How small can Bk⁵⁰⁺ be?

Bk⁵⁰⁺ (silver-like berkelium) has 47 electrons and a fixed nucleus, with H = Σᵢ(−½∇ᵢ² − 97/rᵢ) + W (continuum, nonrelativistic, atomic units), where W sums 1/rᵢⱼ over 1081 pairs. What do bounds on energies prove about ⟨Σrᵢ⟩, ⟨Σrᵢ²⟩ and ⟨Σ1/rᵢ²⟩ in an exact ground state, of energy E?

Bounds are rounded outwards (lower ones down, upper ones up), as are the two percentages that pin ⟨Σ1/rᵢ²⟩. The gap and percentages come from the printed numbers.

The Hartree–Fock determinant [Kr] 4d¹⁰ 4f ²F° gives E ≤ −27412. So for an observable A and any number t, a lower bound L on H + tA gives, in the ground state, t⟨A⟩ ≥ L − E ≥ L + 27412. Smearing the 47 electrons to Gaussians of width s lowers their repulsion, and their difference from a screening charge (charges q shaped like exp(−r²/a²)) has a positive Coulomb energy. Dropping that square gives Onsager's inequality W ≥ Σᵢu(rᵢ) − D, with u(r) = maxₛ[Σq erf(r/√(a² + s²))/r − 1/(√(2π)s)] and D = ΣΣqq′/√(π(a² + a′²)). That leaves independent electrons, whose lowest levels we add up. At t = 0, (q, a) = (1.7, 0.015), (5.4, 0.041), (15.9, 0.1), (24.1, 0.26) gives D ≤ 5983.24 (the unrounded sum of self-energies near 76.9, 284, 1009, 891 and cross terms near 237, 302, 178, 896, 558, 1552). At a few radii, with one term for each Gaussian and the smeared electron's self-energy last, adding the terms as rounded:

r | best s | u(r) | screened charge 97 − ru
0.01 | 0.011 | 94 + 141 + 178 + 104 − 36 = 481 | 92.2
0.02 | 0.013 | 72 + 132 + 176 + 104 − 31 = 453 | 87.9
0.05 | 0.022 | 33.7 + 94.1 + 162.2 + 103.0 − 18.1 = 374.9 | 78.3
0.1 | 0.036 | 17.0 + 53.5 + 129.9 + 98.8 − 11.1 = 288.1 | 68.2
0.2 | 0.065 | 8.5 + 27.0 + 78.1 + 85.4 − 6.1 = 192.9 | 58.4
0.5 | 0.17 | 3.40 + 10.80 + 31.79 + 47.10 − 2.35 = 90.74 | 51.6

Lower bounds on the filled levels of −½∇² − 97/r + u are 1s² −4239.63, 2s² −822.52, 2p⁶ −801.73, 3s² −277.18, 3p⁶ −266.90, 3d¹⁰ −247.42, 4s² −126.82, 4p⁶ −121.97, 4d¹⁰ −113.03, 4f −101.60, so E ≥ −21782.00 − 5983.24 ≥ −27766. That gap, 354 or 1.3% of the upper bound's size, gets divided by t, so t can't be small, while a large t distorts the atom.

The virial theorem puts the kinetic energy at T ≤ 27766. Hardy's inequality gives ⟨Σ1/rᵢ²⟩ ≤ 8T ≤ 222128. Filling oscillator shells, 2 × 1.5 + 6 × 2.5 + 12 × 3.5 + 20 × 4.5 + 7 × 5.5 = 188.5, gives ⟨Σrᵢ²⟩ ≥ 188.5²/2T ≥ 0.63. Filling hydrogenic ones gives ⟨Σ1/rᵢ⟩ ≤ 2√((2/2 + 8/8 + 18/18 + 19/32)T) ≤ 632, so ⟨Σrᵢ⟩ ≥ 47²/632 ≥ 3.49. Adding tA to the one-electron potential, and refitting the screening, gives, around the best t:

A | t | L | ⟨A⟩
Σ1/rᵢ² | −0.015 | −28569 | ≤ 77134
Σ1/rᵢ² | −0.03 | −29496 | ≤ 69467
Σ1/rᵢ² | −0.07 | −32994 | ≤ 79743
Σ1/rᵢ² | 0.02 | −26840 | ≥ 28600
Σ1/rᵢ² | 0.05 | −25677 | ≥ 34700
Σ1/rᵢ² | 0.1 | −24143 | ≥ 32690
Σrᵢ | 200 | −26116 | ≥ 6.48
Σrᵢ | 500 | −23859 | ≥ 7.10
Σrᵢ | 1000 | −20597 | ≥ 6.81
Σrᵢ² | 500 | −26757 | ≥ 1.31
Σrᵢ² | 1000 | −25947 | ≥ 1.46
Σrᵢ² | 2000 | −24701 | ≥ 1.35

With the term 1000r², (q, a) = (1.6, 0.015), (5.6, 0.04), (15.9, 0.11), (23.7, 0.19) gives D ≤ 6763.30 and, per electron, the lower bounds 1s² −4216.05, 2s² −794.16, 2p⁶ −774.54, 3s² −231.83, 3p⁶ −223.48, 3d¹⁰ −208.55, 4s² −34.64, 4p⁶ −32.74, 4f¹¹ −32.71, so H + tA ≥ −19183.23 − 6763.30 ≥ −25947. Hence ⟨Σrᵢ²⟩ ≥ (−25947 + 27412)/1000 ≥ 1.46. Compared with t = 0, this filling has 10 more in 4f, with 10 fewer in 4d.

With the term 500r, (q, a) = (1.4, 0.014), (5.1, 0.037), (15.7, 0.1), (24.7, 0.19) gives D ≤ 6874.41 and, per electron, the lower bounds 1s² −4201.23, 2s² −762.07, 2p⁶ −745.77, 3s² −180.62, 3p⁶ −173.86, 3d¹⁰ −162.29, 4s² 20.68, 4p⁶ 22.53, 4f¹¹ 24.35, so H + tA ≥ −16984.13 − 6874.41 ≥ −23859. Hence ⟨Σrᵢ⟩ ≥ (−23859 + 27412)/500 ≥ 7.10.

The term −0.03/r² lowers the effective l of s states to √(¼ − 0.06) − ½ = −0.064. Then (q, a) = (1.6, 0.013), (5.5, 0.04), (15.9, 0.099), (24, 0.26) gives D ≤ 6010.93 and, per electron, the lower bounds 1s² −4894.82, 2s² −893.10, 2p⁶ −821.93, 3s² −294.35, 3p⁶ −272.07, 3d¹⁰ −250.34, 4s² −132.65, 4p⁶ −123.87, 4d¹⁰ −114.20, 4f −102.50, so H + tA ≥ −23484.96 − 6010.93 ≥ −29496. Hence ⟨Σ1/rᵢ²⟩ ≤ (−29496 + 27412)/(−0.03) ≤ 69467.

For comparison, per electron in the determinant's (not canonical) orbitals:

subshell | ⟨1/r²⟩ | ⟨r⟩ | ⟨r²⟩
1s | 18638 | 0.0156 | 0.000324
2s | 2123 | 0.0650 | 0.00495
2p | 710 | 0.0548 | 0.00363
3s | 514 | 0.160 | 0.0289
3p | 172 | 0.151 | 0.0263
3d | 101 | 0.131 | 0.0198
4s | 167 | 0.317 | 0.112
4p | 55.7 | 0.313 | 0.110
4d | 32.0 | 0.301 | 0.103
4f | 20.8 | 0.272 | 0.0838
sum over all 47 | 49861 | 8.82 | 2.44

So ⟨Σ1/rᵢ²⟩, of which 1s supplies 75%, is pinned between 69% and 140% of the determinant's value. The bound on ⟨Σrᵢ⟩ reaches 80% (from T alone, 40%), and that on ⟨Σrᵢ²⟩, of which 4d supplies 42%, reaches 60% (from T alone, 26%). Neither gets an upper bound, since for t < 0 the energy is unbounded below.